At¹⁵⁺ with a weaker or stronger exclusion principle

The astatine ion At¹⁵⁺ has 70 electrons and a fixed nucleus, with H = Σᵢ(−½∇ᵢ² − 85/rᵢ) + W (continuum, nonrelativistic, atomic units), where W sums 1/rᵢⱼ over 2415 pairs. Suppose that the electrons were fermions with g spin states: g = 2 is the real case, and g = 70 has the same lowest energy as bosons. Bound the lowest energy E(g) for g = 1, 2, 4, 5, 8 and 70.

Bounds on energies and on their ratios are rounded outwards (lower ones down, upper ones up). Gaps and percentages come from the printed numbers.

Without W, shell n holds gn² particles at −3612.5/n²:

g | shell populations | Σ 1/(2n²) | E(g) ≥
1 | 1, 4, 9, 16, 25, 15 | 65/24 | −19568
2 | 2, 8, 18, 32, 10 | 21/5 | −30345
4 | 4, 16, 36, 14 | 103/16 | −46511
5 | 5, 20, 45 | 15/2 | −54188
8 | 8, 32, 30 | 29/3 | −69842
70 | 70 | 35 | −252875

Smearing the 70 electrons to Gaussians of width s lowers their repulsion, and their difference from a screening charge (charges q shaped like exp(−r²/a²)) has a positive Coulomb energy. Dropping that square gives Onsager's inequality W ≥ Σᵢu(rᵢ) − D, with u(r) = maxₛ[Σq erf(r/√(a² + s²))/r − 1/(√(2π)s)] and D = ΣΣqq′/√(π(a² + a′²)). That leaves independent electrons, whose lowest levels we add up. This holds for every g, with g(2l + 1) places in each level of −½∇² − 85/r + u.

For g = 1, (q, a) = (3, 0.036), (11.8, 0.12), (28, 0.36), (26.8, 0.87) gives D ≤ 4733.89 and, per electron, the lower bounds 1s −3325.11, 2s −656.09, 2p³ −647.19, 3s −204.83, 3p³ −199.43, 3d⁵ −188.73, 4s −73.34, 4p³ −70.30, 4d⁵ −64.33, 4f⁷ −55.83, 5s −28.39, 5p³ −26.75, 5d⁵ −23.57, 5f⁷ −19.07, 5g⁹ −13.46, 6s −12.75, 6p³ −11.95, 6d⁵ −10.45, 6f⁶ −8.45, so E(1) ≥ −9298.91 − 4733.89 ≥ −14033. Hartree–Fock for 1s 2s 2p³ 3s 3p³ 3d⁵ 4s 4p³ 4d⁵ 4f⁷ 5s 5p³ 5d⁵ 5f⁷ 5g⁹ 6s 6p³ 6d⁵ 6f⁶ gives E(1) ≤ −13865.

For g = 2, (q, a) = (3.5, 0.024), (13.8, 0.087), (31, 0.26), (21.5, 0.6) gives D ≤ 7535.96 (the unrounded sum of self-energies near 204, 873, 1475, 307 and cross terms near 604, 469, 141, 1761, 552, 1150) and, per electron, the lower bounds 1s² −3168.89, 2s² −552.99, 2p⁶ −535.50, 3s² −144.41, 3p⁶ −135.63, 3d¹⁰ −118.79, 4s² −42.87, 4p⁶ −38.86, 4d¹⁰ −31.28, 4f¹⁴ −20.86, 5s² −16.42, 5p⁶ −14.84, 5d² −12.04, so E(2) ≥ −14016.96 − 7535.96 ≥ −21553. Hartree–Fock for [Xe] 4f¹⁴ 5d² gives E(2) ≤ −21195.

For g = 4, (q, a) = (3, 0.014), (12.7, 0.05), (34.7, 0.16), (19.4, 0.43) gives D ≤ 11871.06 and, per electron, the lower bounds 1s⁴ −2942.24, 2s⁴ −427.94, 2p¹² −397.03, 3s⁴ −88.61, 3p¹² −76.56, 3d²⁰ −54.26, 4s⁴ −26.09, 4p¹⁰ −22.28, so E(4) ≥ −20930.60 − 11871.06 ≥ −32802. Hartree–Fock for 1s⁴ 2s⁴ 2p¹² 3s⁴ 3p¹² 3d²⁰ 4s⁴ 4p¹⁰ gives E(4) ≤ −32127.

For g = 5, (q, a) = (3.9, 0.014), (15.9, 0.052), (35, 0.17), (15.3, 0.3) gives D ≤ 14171.64 and, per electron, the lower bounds 1s⁵ −2847.02, 2s⁵ −379.07, 2p¹⁵ −343.03, 3s⁵ −67.06, 3p¹⁵ −54.60, 3d²⁵ −32.33, so E(5) ≥ −23238.45 − 14171.64 ≥ −37411. Hartree–Fock for 1s⁵ 2s⁵ 2p¹⁵ 3s⁵ 3p¹⁵ 3d²⁵ gives E(5) ≤ −36581.

For g = 8, (q, a) = (3.2, 0.01), (5.7, 0.024), (26.9, 0.064), (33.7, 0.23) gives D ≤ 18001.90 and, per electron, the lower bounds 1s⁸ −2639.90, 2s⁸ −306.86, 2p²⁴ −258.34, 3s⁸ −56.69, 3p²² −44.08, so E(8) ≥ −31197.52 − 18001.90 ≥ −49200. Hartree–Fock for 1s⁸ 2s⁸ 2p²⁴ 3s⁸ 3p²² gives E(8) ≤ −48022.

For g = 70, (q, a) = (4.8, 0.0066), (24.9, 0.014), (32.1, 0.026), (8.2, 0.05) gives D ≤ 91732.60 (the unrounded sum of self-energies near 1393, 17668, 15811, 536 and cross terms near 8713, 6481, 881, 30542, 4437, 5270) and, per electron, the lower bounds 1s⁷⁰ −827.42, so E(70) ≥ −57919.40 − 91732.60 ≥ −149652. Hartree–Fock for 1s⁷⁰ gives E(70) ≤ −143299. By hand, 70 copies of exp(−ζr) with ζ = 85 − 5 × 69/16 = 63.4375 give −70ζ²/2 ≤ −140851.

Each gap, split by evaluating the steps in the determinant, against its exchange and self-interaction energy X (uncertified):

g | gap | gap/upper bound's size | smearing loss | dropped square | the rest | X | gap/X
1 | 168 | 1.2% | 62 | 105 | 1 | 293 | 0.57
2 | 358 | 1.7% | 156 | 200 | 2 | 370 | 0.97
4 | 675 | 2.1% | 300 | 370 | 5 | 468 | 1.4
5 | 830 | 2.3% | 368 | 457 | 5 | 511 | 1.6
8 | 1178 | 2.5% | 515 | 654 | 9 | 585 | 2.0
70 | 6353 | 4.4% | 2447 | 3852 | 54 | 1312 | 4.8

Thomas–Fermi theory would make E proportional to g^(2/3), which ratios of the bounds can test.

g | (g/2)^(2/3) | E(g)/E(2), certified | that scaling is
1 | 0.630 | 0.643 to 0.663 | too small
4 | 1.587 | 1.490 to 1.548 | too large
5 | 1.842 | 1.697 to 1.766 | too large
8 | 2.520 | 2.228 to 2.322 | too large
70 | 10.700 | 6.648 to 7.061 | too large

So the exclusion principle costs At¹⁵⁺ between 121746 and 128457 hartree.